Temple's inequality by Wick ordering in three dimensions

(a) A particle in three dimensions has H = −∇² + V with V = x⁴/5 + x²z²/2 + 2y⁴ + y²z²/2 + z⁴/5 + x² + 4y² + 4z² (ħ²/2m = 1). E₀ is its lowest energy. Enclose E₀ from the mean and variance of H in a Gaussian.
(b) As in (a), with V = x⁴ + x²z²/2 + 2y⁴ + y²z²/2 + z⁴/5 + x² + 4y² + 4z².
(c) As in (a), with V = 2x⁴ + x²z²/2 + 2y⁴ + y²z²/2 + z⁴/5 + x² + 4y² + 4z².

Bounds are rounded outwards (lower ones down, upper ones up), and energy variances are rounded up. Gaps and percentages come from the rounded numbers as printed.

(a) The ground state is unchanged by every reversal of coordinates that keeps V; let E₁ be the next such level. With V₀ = 16x²/9 + 49y²/9 + 4z²,
  V − V₀ = (1/5)(x² − 35/18)² + 2(y² − 13/36)² + z⁴/5 + x²z²/2 + y²z²/2 − 659/648
V₀'s first such excited state is the one that grows as x² times its Gaussian, at 4/3 + 7/3 + 2 + 8/3 + 8/3 = 11, so E₁ ≥ 11 − 659/648 > 99/10 = ρ. If E₁ ≥ ρ, then (H − E₀)(H − ρ) ≥ 0, so a state of mean energy η < ρ and variance σ² gives Temple's bounds η − σ²/(ρ − η) ≤ E₀ ≤ η.

If a Gaussian φ² gives x the variance α, the Wick powers :x²: = x² − α, :x³: = x³ − 3αx and :x⁴: = x⁴ − 6αx² + 3α² are orthogonal, with ⟨(:xⁿ:)²⟩ = n!αⁿ. Mixed powers are their products. In them, the constant term of Hφ/φ is η and the rest gives σ².

Take φ = e^(−x²/2 − 3y²/2 − z²), with variances (1/2, 1/6, 1/4). Then
  Hφ/φ = x⁴/5 + x²z²/2 + 2y⁴ + y²z²/2 + z⁴/5 − 5y² + 6
    = (1/5):x⁴: + (1/2):x²z²: + 2:y⁴: + (1/2):y²z²: + (1/5):z⁴: + (29/40):x²: − (23/8):y²: + (19/30):z²: + 269/48
  σ² = (1/5)²(3/2) + (1/2)²(1/16) + 2²(1/54) + (1/2)²(1/144) + (1/5)²(3/32) + (29/40)²(1/2) + (23/8)²(1/18) + (19/30)²(1/8) ≤ 0.928
with 49% of that from :y²:. So η = 269/48 and E₀ ≥ 269/48 − 0.928/(99/10 − 269/48) > 5.388.

So 5.388 ≤ E₀ ≤ 5.605, a gap of 3.9% of the zero-point energy. Numerically (uncertified) E₀ ≈ 5.5092. On the same scale the lower bound misses it by 2.2%, and the upper by 1.7%.

(b) With V₀ = 4x² + 4y² + 4z²,
  V − V₀ = (x² + z²/4 − 3/2)² + 2(y² − z²/8)² + (17/160)(z² − 20/17)² + y²z² + z² − 163/68
V₀'s first such excited state is the one that grows as x² times its Gaussian, at 2 + 2 + 2 + 4 + 4 = 14, so E₁ ≥ 14 − 163/68 > 58/5 = ρ.

Take φ = e^(−x² − 3y²/2 − z²), with variances (1/4, 1/6, 1/4). Then
  Hφ/φ = x⁴ + x²z²/2 + 2y⁴ + y²z²/2 + z⁴/5 − 3x² − 5y² + 7
    = :x⁴: + (1/2):x²z²: + 2:y⁴: + (1/2):y²z²: + (1/5):z⁴: − (11/8):x²: − (23/8):y²: + (61/120):z²: + 2813/480
  σ² = (3/32) + (1/2)²(1/64) + 2²(1/54) + (1/2)²(1/144) + (1/5)²(3/32) + (11/8)²(1/8) + (23/8)²(1/18) + (61/120)²(1/8) ≤ 0.906
with 51% of that from :y²:. So η = 2813/480 and E₀ ≥ 2813/480 − 0.906/(58/5 − 2813/480) > 5.702.

Take φ = e^(−7x²/8 − 5y²/4 − z²), with variances (2/7, 1/5, 1/4). Then
  Hφ/φ = x⁴ + x²z²/2 + 2y⁴ + y²z²/2 + z⁴/5 − 33x²/16 − 9y²/4 + 25/4
    = :x⁴: + (1/2):x²z²: + 2:y⁴: + (1/2):y²z²: + (1/5):z⁴: − (25/112):x²: + (11/40):y²: + (19/35):z²: + 113559/19600
  σ² = (384/2401) + (1/2)²(1/49) + 2²(24/625) + (1/2)²(1/100) + (1/5)²(3/32) + (25/112)²(8/49) + (11/40)²(2/25) + (19/35)²(1/8) ≤ 0.376
with 43% of that from :x⁴:. So η = 113559/19600 and E₀ ≥ 113559/19600 − 0.376/(58/5 − 113559/19600) > 5.729.

So 5.729 ≤ E₀ ≤ 5.794, a gap of 1.1% of the zero-point energy. Numerically (uncertified) E₀ ≈ 5.7716. On the same scale the lower bounds 5.702 and 5.729 miss it by 1.2% and 0.74%, and the upper bounds 5.861 and 5.794 by 1.5% and 0.39%.

(c) With V₀ = 4x² + 4y² + 4z²,
  V − V₀ = 2(x² + z²/8 − 3/4)² + 2(y² + z²/8)² + (11/80)(z² + 15/11)² − 243/176
V₀'s first such excited state is the one that grows as x² times its Gaussian, at 2 + 2 + 2 + 4 + 4 = 14, so E₁ ≥ 14 − 243/176 > 63/5 = ρ.

Take φ = e^(−x² − 3y²/2 − z²), with variances (1/4, 1/6, 1/4). Then
  Hφ/φ = 2x⁴ + x²z²/2 + 2y⁴ + y²z²/2 + z⁴/5 − 3x² − 5y² + 7
    = 2:x⁴: + (1/2):x²z²: + 2:y⁴: + (1/2):y²z²: + (1/5):z⁴: + (1/8):x²: − (23/8):y²: + (61/120):z²: + 2903/480
  σ² = 2²(3/32) + (1/2)²(1/64) + 2²(1/54) + (1/2)²(1/144) + (1/5)²(3/32) + (1/8)²(1/8) + (23/8)²(1/18) + (61/120)²(1/8) ≤ 0.952
with 48% of that from :y²:. So η = 2903/480 and E₀ ≥ 2903/480 − 0.952/(63/5 − 2903/480) > 5.902.

Take φ = e^(−13x²/12 − 5y²/4 − 13z²/12), with variances (3/13, 1/5, 3/13). Then
  Hφ/φ = 2x⁴ + x²z²/2 + 2y⁴ + y²z²/2 + z⁴/5 − 133x²/36 − 9y²/4 − 25z²/36 + 41/6
    = 2:x⁴: + (1/2):x²z²: + 2:y⁴: + (1/2):y²z²: + (1/5):z⁴: − (379/468):x²: + (69/260):y²: − (473/2340):z²: + 304793/50700
  σ² = 2²(1944/28561) + (1/2)²(324/28561) + 2²(24/625) + (1/2)²(36/4225) + (1/5)²(1944/28561) + (379/468)²(18/169) + (69/260)²(2/25) + (473/2340)²(18/169) ≤ 0.514
with 53% of that from :x⁴:. So η = 304793/50700 and E₀ ≥ 304793/50700 − 0.514/(63/5 − 304793/50700) > 5.933.

So 5.933 ≤ E₀ ≤ 6.012, a gap of 1.3% of the zero-point energy. Numerically (uncertified) E₀ ≈ 5.9813. On the same scale the lower bounds 5.902 and 5.933 miss it by 1.3% and 0.81%, and the upper bounds 6.048 and 6.012 by 1.1% and 0.51%.